The saturation field of the extended Hubbard model on the triangular lattice

Spin-½ electrons move on an infinite two-dimensional lattice. The bond vectors, in the lattice basis, are (1,0), (0,1), (1,1). Each site has six bonds.

  H = Σ_bonds [−t T_ij + V n_i n_j] + Σ_sites U d_i,

with T_ij = Σ_σ (c†_iσ c_jσ + h.c.), n_i = n_i↑ + n_i↓ and d_i = n_i↑ n_i↓. Here t = 1, V = 0.5 and U = 4. There is n = 1 electron per site. A field adds −ω times the total Sᶻ. What is the least ω = ω_c at which the state with all spins up is a ground state?

Bounds are rounded outwards (lower ones down, upper ones up), and Lanczos's values of Δ up; a tiny safety margin can shift even round values. Percentages come from the printed bounds.

A lower bound on ω_c. The polarized state cannot hop, and is an eigenstate of H with energy 1.5 per site. If one flipped spin changes H by Δ, a dilute gas of them wins for ω < −Δ. Apply S⁻_i, summed over the cells R with phase exp(ik·R) at k = (0, π). Lanczos's recursion from this state has the diagonal elements 0, 3.5, 3.8, 31151/7630, ≈3.9425 and squared couplings 16, 20, 15.26, ≈17.151. Numbers marked ≈ are rounded from exact fractions, which the later steps use. Two vectors give Δ = 1.75 − √(3.0625 + 16) ≤ −2.6160, and further ones −3.6181, −3.9570 and −4.1071.
A larger basis has every configuration, up to translation, that H reaches in a few steps from a flip within one site. With 127 of them, the lowest Δ is about 0.000 at k = (0, 0), −2.285 at (0, π/2), −4.233 at (0, π), −1.165 at (π/3, −π/3), −3.306 at (2π/3, −2π/3), −5.075 at (2π/3, 2π/3) and −4.534 at (π, π/2). At k = (2π/3, 2π/3) the proved bounds are:
steps | configurations | ω_c is at least
1 | 7 | 3.4478
2 | 19 | 4.4848
3 | 37 | 4.8295
4 | 61 | 4.9716
6 | 127 | 5.0744
9 | 271 | 5.1125
12 | 469 | 5.1212
The flip can also fall apart. A hole at k = (2π/3, 2π/3) changes H by at most −5.9999, and a distant down electron at k = (0, 0) by at most 1.0000, so ω_c ≥ 4.9999, which is no better.

An upper bound. Spread the terms of one cell of H − ωSᶻ − μ Σ n_i over equivalent places in a cluster operator h. The whole is then a positive sum of symmetric copies of h, so if all spins up is lowest in each, it is an exact ground state. The table has the least ω for which this was proved, with each type of term's total shared equally and with the shares optimized. Sites are named by position, so 10 is the site at (1,0).
row | sites | bonds | equal weights | optimized | excess over 5.1212 | seconds
(a) | 00 01 | 1 | 11.511 | 11.511 | 125% | <0.1
(b) | 00 01 11 | 3 | 7.456 | 7.456 | 46% | <0.1
(c) | 00 01 10 11 | 5 | 7.602 | 6.925 | 35% | <0.1
(d) | 00 01 02 11 12 | 7 | 7.734 | 6.595 | 29% | 0.3
(e) | 00 01 02 11 12 22 | 9 | 7.580 | 6.391 | 25% | 0.7
(f) | 00 01 10 11 12 21 | 9 | 8.311 | 6.368 | 24% | 0.8
(g) | 00 01 10 11 12 21 22 | 12 | 8.110 | 6.198 | 21% | 3

Row (a), with sites numbered from 1 as listed, has bonds 12. At ω = 11.52 and μ = 3.248, take
  h = −3 T_12 + 4(d_1 + d_2)/2 + 1.5 n_1 n_2 − 3.248(n_1 + n_2)/2 − 11.52(Sᶻ_1 + Sᶻ_2)/2.
All spins up has −7.508. With Sᶻ lower by ½, 1, 3/2, … the lowest levels exceed that by about 0.004, 0.005, 5.76, 11.52. So ω_c ≤ 11.52. The table's 11.511 has a separate certificate, not shown, with less rounded coefficients.

Row (b) has bonds 12 13 23. At ω = 7.46 and μ = 3.333, take
  h = −3(T_12 + T_13 + T_23)/3 + 4(d_1 + d_2 + d_3)/3 + 1.5(n_1 n_2 + n_1 n_3 + n_2 n_3)/3 − 3.333(n_1 + n_2 + n_3)/3 − 7.46(Sᶻ_1 + Sᶻ_2 + Sᶻ_3)/3.
All spins up has −5.563. The levels exceed that by about 0.35, 0.002, 0.09, 2.49, 5.33, 7.46. So ω_c ≤ 7.46. The table's 7.456 has a separate certificate.

Row (e) has bonds 12 14 23 24 25 35 45 46 56. At ω = 6.4 and μ = 4.029, take
  h = −1.567(T_12 + T_14 + T_23 + T_35 + T_46 + T_56)/6 − 1.433(T_24 + T_25 + T_45)/3 + 0.548(d_1 + d_3 + d_6)/3 + 3.452(d_2 + d_4 + d_5)/3 + 0.631(n_1 n_2 + n_1 n_4 + n_2 n_3 + n_3 n_5 + n_4 n_6 + n_5 n_6)/6 + 0.869(n_2 n_4 + n_2 n_5 + n_4 n_5)/3 − 0.774(n_1 + n_3 + n_6)/3 − 3.255(n_2 + n_4 + n_5)/3 − 1.644(Sᶻ_1 + Sᶻ_3 + Sᶻ_6)/3 − 4.756(Sᶻ_2 + Sᶻ_4 + Sᶻ_5)/3.
All spins up has −5.729. The levels exceed that by about 0.01, 0.002, 0.09, 0.24, 0.44, 0.65, 1.21, 1.82, 2.38, 3.64, 5.24, 6.40. So ω_c ≤ 6.4. The table's 6.391 has a separate certificate.

Row (f) has bonds 12 13 14 24 25 34 36 45 46. At ω = 6.37 and μ = 3.976, take
  h = −0.562(T_12 + T_13)/2 − 0.563 T_14 − 1.001(T_24 + T_34)/2 − 0.437(T_25 + T_36)/2 − 0.437(T_45 + T_46)/2 + 0.55 d_1 + 0.891(d_2 + d_3)/2 + 2.194 d_4 + 0.365(d_5 + d_6)/2 − 0.261(n_1 n_2 + n_1 n_3)/2 + 0.325 n_1 n_4 + 0.665(n_2 n_4 + n_3 n_4)/2 − 0.266(n_2 n_5 + n_3 n_6)/2 + 1.037(n_4 n_5 + n_4 n_6)/2 − 0.137 n_1 − 0.242(n_2 + n_3)/2 − 2.703 n_4 − 0.894(n_5 + n_6)/2 − 1.19 Sᶻ_1 − 2.129(Sᶻ_2 + Sᶻ_3)/2 − 2.122 Sᶻ_4 − 0.929(Sᶻ_5 + Sᶻ_6)/2.
All spins up has −5.661. The levels exceed that by about 0.01, 0.0004, 0.06, 0.16, 0.37, 0.70, 1.02, 1.55, 2.21, 3.16, 5.19, 6.37. So ω_c ≤ 6.37. The table's 6.368 has a separate certificate.

Row (g) is best, and equal weights reach only 7.456. Result: 5.1212 ≤ ω_c ≤ 6.198. So no larger complex can lie more than 1.0768 per flip below the best of the trial states. The upper bound comes from row (g), by a separate certificate that is not shown.